Ten quantum particles joined as a prism on a ring of five: bounds from springs

Ten distinguishable particles of mass 1, except that number 10 has mass 2, move in the three-dimensional continuum at zero total momentum. They are bonded along 1–2, 1–5, 1–6, 2–3, 2–7, 3–4, 3–8, 4–5, 4–9, 5–10, 6–7, 6–10, 7–8, 8–9, 9–10, and H = Σpᵢ²/2mᵢ + Σ_bonds v(r), with ħ = 1. Bound the ground-state energy E for v = −1/r and v = r.

Bounds are rounded outwards (lower ones down, upper ones up), and the constants in their formulas in the safe direction. Percentages come from the printed numbers.

If the kinetic energy is at least Σap², with each p conjugate to its bond, then E is at least the sum of the lowest levels e(a) of ap² + v. The naive split divides each particle's 1/2m equally among its bonds. Any springs kr²/2 on the bonds give a split that wastes nothing: if their ground state has ⟨r²⟩ = (3/2)D on a bond, then a = kD²/2 and p = Σₗ⟨rₗ·r⟩pₗ/⟨r²⟩ (optimized Hall–Post). In the tables D, a and e are rounded down in turn, and sums count each bond of a row. For k = 1 the normal modes' z = ω² solve (z² − 5z + 5)(z² − 9z + 19)(2z⁵ − 29z⁴ + 158z³ − 403z² + 478z − 209) = 0, and are 1.09, 1.38, 1.86, 2.80, 3.38, 3.51, 3.62, 5.24, 5.62, so Σω = ΣD ≈ 15.53.
bonds | naive a | D | a
1–2, 3–4 | 1/6 + 1/6 = 1/3 | 1.070618 | 0.573111
1–5, 4–5 | 1/6 + 1/6 = 1/3 | 1.069218 | 0.571613
1–6, 4–9 | 1/6 + 1/6 = 1/3 | 1.053729 | 0.555172
2–3 | 1/6 + 1/6 = 1/3 | 1.071119 | 0.573647
2–7, 3–8 | 1/6 + 1/6 = 1/3 | 1.055296 | 0.556824
5–10 | 1/6 + 1/12 = 1/4 | 0.908453 | 0.412643
6–7, 8–9 | 1/6 + 1/6 = 1/3 | 1.068301 | 0.570633
6–10, 9–10 | 1/6 + 1/12 = 1/4 | 0.923015 | 0.425978
7–8 | 1/6 + 1/6 = 1/3 | 1.071119 | 0.573647

For v = −1/r, scaling gives e(a) = −0.25/a. The best springs obey k ∝ 1/D^(3/2), solved by iteration (0.1 s) and rounded.
bond | naive e | e at k = 1 | tuned k | D | a | e
1–2 (×2) | −0.7500 | −0.4363 | 0.59 | 1.3754 | 0.5580 | −0.4481
1–5 (×2) | −0.7500 | −0.4374 | 0.65 | 1.2938 | 0.5440 | −0.4596
1–6 (×2) | −0.7500 | −0.4504 | 0.66 | 1.2760 | 0.5372 | −0.4654
2–3 | −0.7500 | −0.4359 | 0.58 | 1.3938 | 0.5633 | −0.4439
2–7 (×2) | −0.7500 | −0.4490 | 0.6 | 1.3593 | 0.5543 | −0.4511
5–10 | −1.0000 | −0.6059 | 1 | 0.9678 | 0.4683 | −0.5339
6–7 (×2) | −0.7500 | −0.4382 | 0.63 | 1.3221 | 0.5506 | −0.4541
6–10 (×2) | −1.0000 | −0.5869 | 0.96 | 0.9950 | 0.4752 | −0.5261
7–8 | −0.7500 | −0.4359 | 0.59 | 1.3740 | 0.5569 | −0.4490
Summing over bonds gives E ≥ −12.0000 (naive), −7.0741 (k = 1) and −7.0356 (tuned k). Parabolas α + 0.106 kr²/2 that touch v lie above it, so envelope theory gives Σα + (3/2)Σω ≤ −9.3693 + 19.1760 × √0.106, and E ≤ −3.1260. A Gaussian with variances sD has ⟨H⟩ ≤ 4.7940/s − 10.699/√s, so E ≤ −5.9693 at s = 0.803. Write it as exp(−ρ²/4s). Any function of this hyperradius ρ sees at most −0.71023∇² − 54.032/ρ in 27 dimensions, the operator that reproduces those terms, so E ≤ −6.0807.
Thus −7.0356 ≤ E ≤ −6.0807. Relative to the best upper bound, the three splits fall short by 97%, 16% and 16%, and the envelope misses by 49%. Tuning the springs closes 4% of the gap left at k = 1.

For v = r, scaling gives e(a) ≥ 2.3381 a^(1/3). The best springs obey k ∝ 1/√D, solved by iteration (0.1 s) and rounded.
bond | naive e | e at k = 1 | tuned k | D | a | e
1–2 (×2) | 1.621 | 1.94211 | 0.91 | 1.121317 | 0.572095 | 1.94097
1–5 (×2) | 1.621 | 1.94042 | 0.91 | 1.113603 | 0.564250 | 1.93205
1–6 (×2) | 1.621 | 1.92164 | 0.92 | 1.095268 | 0.551821 | 1.91776
2–3 | 1.621 | 1.94272 | 0.91 | 1.122409 | 0.573209 | 1.94223
2–7 (×2) | 1.621 | 1.92354 | 0.91 | 1.105796 | 0.556367 | 1.92301
5–10 | 1.472 | 1.74068 | 1 | 0.921547 | 0.424624 | 1.75737
6–7 (×2) | 1.621 | 1.93931 | 0.91 | 1.114664 | 0.565326 | 1.93328
6–10 (×2) | 1.472 | 1.75924 | 0.99 | 0.938135 | 0.435648 | 1.77245
7–8 | 1.621 | 1.94272 | 0.91 | 1.121424 | 0.572204 | 1.94109
Summing over bonds gives E ≥ 23.868 (naive), 28.47864 (k = 1) and 28.47973 (tuned k). Parabolas α + 0.805 kr²/2 that touch v lie above it, so envelope theory gives Σα + (3/2)Σω ≤ 10.052 + 22.418 × √0.805, and E ≤ 30.166. A Gaussian with variances sD has ⟨H⟩ ≤ 5.6044/s + 24.817 √s, so E ≤ 28.562 at s = 0.589. Functions of its hyperradius see at most −0.83029∇² + 4.8205 ρ in 27 dimensions, so E ≤ 28.550.
Thus 28.47973 ≤ E ≤ 28.550. Relative to the best upper bound, the three splits fall short by 16%, 0.25% and 0.25%, and the envelope misses by 5.7%. Tuning the springs closes 2% of the gap left at k = 1.